Density-matrix bounds for HPB⁻ as the B–P bond stretches, (6e, 6o)

The model geometry is Cs, with these bond lengths in Å: B–P 1.79; P–H 1.49. Angle: H–P–B 57°. From there B–P is set to r = 1.79, 2.1, 2.6, 3, 3.6 and 4.5 Å, the pieces moving rigidly. At each point H is the Coulomb Hamiltonian of 6 electrons in the 6 natural orbitals of a ¹A′ CASSCF/cc-pVDZ solution, with 8 inner orbitals (7 a′, 1 a″) kept full. This finite model is defined by its integrals in double precision, and its lower bounds say nothing about the continuum.

Orbitals at 1.79 Å (Cs labels; main atomic weights):
1 (a′): σ(B–P); P 3p 58%, B 2p 36%
2 (a″): π(B–P); P 3p 74%, B 2p 25%
3 (a′): on B; B 2s 65%, B 2p 24%
4 (a″): π*(B–P); B 2p 72%, P 3p 25%
5 (a′): in-plane π*(B–P); B 2p 55%, P 3p 24%, non-valence 15%
6 (a′): σ*(B–P); B 2p 35%, P 3p 18%, non-valence 27%

E(r) is H's lowest singlet eigenvalue, in millihartree (mEh) from −365.899 hartree. The correlation energy will mean its depth below the restricted Hartree–Fock solution of H that is reached from Φ, the closed-shell determinant of these orbitals with most weight in that state. How do the lower bounds hold up along this path, and do MP2 or coupled cluster fall below them?

Energy bounds are rounded outwards (lower ones down, upper ones up), and MP2, CCSD and CCSD(T) energies towards E. The bounds' gaps, and the percentages that follow, come from the printed numbers.

⟨H⟩ is linear in the one- and two-electron density matrices (the moments), so its minimum under conditions that every state obeys is a lower bound, here certified in interval arithmetic. The minimizing moments are called the optimum. With annihilators a, occupations n = a†a and their total N, ⟨B†B⟩ ≥ 0 for any linear combination B of monomials aa (D), a†a† (Q) or a†a (G). For aaa (T1) or a†aa (T2), the three-electron terms cancel in ⟨B†B + BB†⟩ ≥ 0. The moments are spin-invariant, and obey the sum rules ⟨X(N − 6)⟩ = ⟨XS_z⟩ = 0 for X = 1 or a†a.

Full CI gives the trial state Ψ (¹A′), which is numerically exact, so the gaps below are the lower bounds' own slack.
r | natural occupations | weight of Φ | correlation energy | E ≤
1.79 Å | 1.97 1.96 1.96 0.05 0.04 0.03 | 0.94 | 52.1 | −53.054
2.1 Å | 1.95 1.94 1.92 0.08 0.07 0.04 | 0.91 | 63.8 | −40.774
2.6 Å | 1.93 1.88 1.85 0.16 0.12 0.06 | 0.84 | 87.7 | 8.86
3 Å | 1.92 1.84 1.73 0.28 0.16 0.06 | 0.76 | 102 | 39.68
3.6 Å | 1.91 1.87 1.44 0.57 0.16 0.06 | 0.60 | 152 | 65.99
4.5 Å | 2.00 1.89 1.06 0.94 0.06 0.05 | 0.50 | 171 | 79.56

Lower bounds, with each gap as a share of the correlation energy:
r | DQ | DQG | DQG+T1 | DQG+T1+T2
1.79 Å | −248.8 (376%) | −58.02 (9.5%) | −54.346 (2.5%) | −53.251 (0.38%)
2.1 Å | −203.3 (255%) | −48.34 (12%) | −43.58 (4.4%) | −41.252 (0.75%)
2.6 Å | −303 (356%) | −3.88 (15%) | 1.28 (8.6%) | 6.82 (2.3%)
3 Å | −370 (402%) | 22.48 (17%) | 27.18 (12%) | 34.83 (4.8%)
3.6 Å | −405 (310%) | 44.8 (14%) | 49.33 (11%) | 57.04 (5.9%)
4.5 Å | −440 (304%) | 60.27 (11%) | 66.83 (7.4%) | 71.78 (4.5%)
mean seconds | 0.05 | 0.1 | 0.2 | 0.7

Next is the DQG optimum, uncertified. An eigenvalue is the least value of a condition's mean square over B with coefficients of norm 1 (– if above −10⁻⁵). At 3.6 Å and 4.5 Å another singlet is so close that the optimum may resemble a mixture of states.
r | DQG gap | largest difference from Ψ's occupations | T1 eigenvalue | T2 eigenvalue | gap closed by T1
1.79 Å | 4.966 | 0.0097 | −0.0082 | −0.013 | 74%
2.1 Å | 7.566 | 0.020 | −0.014 | −0.019 | 63%
2.6 Å | 12.74 | 0.046 | −0.027 | −0.033 | 41%
3 Å | 17.20 | 0.075 | −0.034 | −0.043 | 27%
3.6 Å | 21.19 | 0.20 | −0.036 | −0.055 | 21%
4.5 Å | 19.29 | 0.52 | −0.035 | −0.045 | 34%

At 1.79 Å, Ψ has the leading weights |222000⟩ 0.945, |202200⟩ 0.011, |220020⟩ 0.0085 (digits are occupations of that point's natural orbitals, in order). The DQG optimum violates T2, for example on orbitals 1 [σ(B–P)], 3 [on B], 5 [in-plane π*(B–P)] and 6 [σ*(B–P)]. Take B₁ = a†₃↓a₅↑a₁↑ and B₂ = a†₃↓a₆↑a₃↑ (braces are anticommutators).
rounded mean of | Ψ | DQG
{B₁†, B₁} = n₁↑(1−n₃↓)n₅↑ + (1−n₁↑)n₃↓(1−n₅↑) = n₃↓ − n₁↑n₃↓ + n₁↑n₅↑ − n₃↓n₅↑ | 0.0182 | 0.0199
{B₂†, B₂} = n₃↑(1−n₃↓)n₆↑ + (1−n₃↑)n₃↓(1−n₆↑) | 0.0030 | 0.0005
{B₁†, B₂} = [(1−n₃↓) + n₃↓]a†₁↑a†₅↑a₆↑a₃↑ = a†₁↑a†₅↑a₆↑a₃↑ | −0.0065 | −0.0083
In the last column the cross term's size exceeds the Cauchy–Schwarz limit √(0.0199×0.0005) = 0.0032. For B = B₁ + 2B₂, ⟨B†B + BB†⟩ = 0.0199 + 4×0.0005 − 4×0.0083 = −0.0113, against 0.0042 in Ψ. Alone, this 2×2 block gives E ≥ −57.60, closing 8.5% of the gap.

That optimum also violates T1, for example on orbitals 3 [on B], 4 [π*(B–P)], 5 [in-plane π*(B–P)] and 6 [σ*(B–P)]. Take B₁ = a₆↑a₄↓a₃↑ and B₂ = a₅↑a₄↓a₃↑.
rounded mean of | Ψ | DQG
{B₁†, B₁} = n₃↑n₄↓n₆↑ + (1−n₃↑)(1−n₄↓)(1−n₆↑) = 1 − n₃↑ − n₄↓ − n₆↑ + n₃↑n₄↓ + n₃↑n₆↑ + n₄↓n₆↑ | 0.0138 | 0.0107
{B₂†, B₂} = n₃↑n₄↓n₅↑ + (1−n₃↑)(1−n₄↓)(1−n₅↑) | 0.0051 | 0.0018
{B₁†, B₂} = [n₃↑n₄↓ − (1−n₃↑)(1−n₄↓)]a†₆↑a₅↑ = −(1 − n₃↑ − n₄↓)a†₆↑a₅↑ | 0.0076 | 0.0074
In the last column the cross term's size exceeds the Cauchy–Schwarz limit √(0.0107×0.0018) = 0.0044. For B = B₁ − 2B₂, ⟨B†B + BB†⟩ = 0.0107 + 4×0.0018 − 4×0.0074 = −0.0117, against 0.0038 in Ψ. Alone, this 2×2 block gives E ≥ −57.87, closing 3.0% of the gap.

At 3.6 Å, where the DQG gap is largest in mEh, Ψ has the leading weights |222000⟩ 0.599, |220200⟩ 0.199, |211110⟩ 0.055. The DQG optimum violates T2, for example on orbitals 2 [mixed], 4 [π*(B–P)] and 5 [σ*(B–P)]. Take B₁ = a†₄↓a₄↑a₂↑ and B₂ = a†₅↓a₅↑a₂↑.
rounded mean of | Ψ | DQG
{B₁†, B₁} = n₂↑n₄↑(1−n₄↓) + (1−n₂↑)(1−n₄↑)n₄↓ = n₄↓ + n₂↑n₄↑ − n₂↑n₄↓ − n₄↑n₄↓ | 0.062 | 0.092
{B₂†, B₂} = n₂↑n₅↑(1−n₅↓) + (1−n₂↑)(1−n₅↑)n₅↓ | 0.007 | 0.010
{B₁†, B₂} = [n₂↑ + (1−n₂↑)]a†₄↑a†₅↓a₅↑a₄↓ = a†₄↑a†₅↓a₅↑a₄↓ | −0.012 | −0.048
In the last column the cross term's size exceeds the Cauchy–Schwarz limit √(0.092×0.010) = 0.030. For B = B₁ + 2B₂, ⟨B†B + BB†⟩ = 0.092 + 4×0.010 − 4×0.048 = −0.060, against 0.042 in Ψ. Alone, this 2×2 block gives E ≥ 45.0, closing 0.9% of the gap.

That optimum also violates T1, for example on orbitals 1 [B 2s], 2 [mixed] and 5 [σ*(B–P)]. Take B₁ = a₅↑a₂↓a₂↑ and B₂ = a₅↑a₂↑a₁↓.
rounded mean of | Ψ | DQG
{B₁†, B₁} = n₂↑n₂↓n₅↑ + (1−n₂↑)(1−n₂↓)(1−n₅↑) = 1 − n₂↑ − n₂↓ − n₅↑ + n₂↑n₂↓ + n₂↑n₅↑ + n₂↓n₅↑ | 0.017 | 0.009
{B₂†, B₂} = n₁↓n₂↑n₅↑ + (1−n₁↓)(1−n₂↑)(1−n₅↑) | 0.009 | 0.000
{B₁†, B₂} = −[n₂↑n₅↑ − (1−n₂↑)(1−n₅↑)]a†₂↓a₁↓ = (1 − n₂↑ − n₅↑)a†₂↓a₁↓ | 0.000 | 0.012
In the last column B₂ has a mean square of about zero, which by Cauchy–Schwarz leaves no room for such a cross term. For B = B₁ − B₂, ⟨B†B + BB†⟩ = 0.009 + 0.000 − 2×0.012 = −0.015, against 0.026 in Ψ. Alone, this 2×2 block gains next to nothing.

At 4.5 Å, Ψ has the leading weights |222000⟩ 0.498, |220200⟩ 0.445, |202020⟩ 0.015. The DQG optimum violates T1, for example on orbitals 2 [B 2s] and 5, 6 [B 2p]. Take B₁ = a₆↓a₆↑a₂↑ and B₂ = a₅↓a₅↑a₂↑.
rounded mean of | Ψ | DQG
{B₁†, B₁} = n₂↑n₆↑n₆↓ + (1−n₂↑)(1−n₆↑)(1−n₆↓) = 1 − n₂↑ − n₆↑ − n₆↓ + n₂↑n₆↑ + n₂↑n₆↓ + n₆↑n₆↓ | 0.028 | 0.031
{B₂†, B₂} = n₂↑n₅↑n₅↓ + (1−n₂↑)(1−n₅↑)(1−n₅↓) | 0.025 | 0.004
{B₁†, B₂} = [n₂↑ + (1−n₂↑)]a†₆↑a†₆↓a₅↓a₅↑ = a†₆↑a†₆↓a₅↓a₅↑ | 0.025 | 0.036
In the last column the cross term's size exceeds the Cauchy–Schwarz limit √(0.031×0.004) = 0.011. For B = B₁ − B₂, ⟨B†B + BB†⟩ = 0.031 + 0.004 − 2×0.036 = −0.037, against 0.003 in Ψ. Alone, this 2×2 block, the better of two tried, gives E ≥ 60.87, closing 3.1% of the gap.

MP2, CCSD (iterated from the CISD amplitudes) and CCSD(T) are floating-point values for the same H, on the restricted Hartree–Fock solution that Φ relaxes to. A ? means that the printed bounds do not decide. Unmarked values lie above E.
r | HOMO–LUMO gap (hartree) | MP2 | CCSD | CCSD(T)
1.79 Å | 0.48 | −39.9 | −52.07 | −52.78
2.1 Å | 0.40 | −18.7 | −38.5 | −40.12
2.6 Å | 0.31 | 46.7 | 16.3 | 10.80
3 Å | 0.30 | 96.3 | 50.9 | 45.1
3.6 Å | 0.16 | 129.4 | 68.4 | 66.27
4.5 Å | 0.12 | 145.6 | 79.24 ? | 77.79 ?
None of the values shown falls below a lower bound.

One point's lower bound and another's upper bound enclose E(4.5 Å) − E(1.79 Å), which the trial energies put at 132.614.
conditions | at least | at most | width over that
DQG | 60.27 − (−53.054) = 113.324 | 79.56 − (−58.02) = 137.58 | 18%
DQG+T1 | 66.83 − (−53.054) = 119.884 | 79.56 − (−54.346) = 133.906 | 11%
DQG+T1+T2 | 71.78 − (−53.054) = 124.834 | 79.56 − (−53.251) = 132.811 | 6.0%
DQG proves that 1.79 Å is the lowest of these points in this orbital space, whereas DQ cannot rule out 2.1 Å, 2.6 Å, 3 Å, 3.6 Å or 4.5 Å.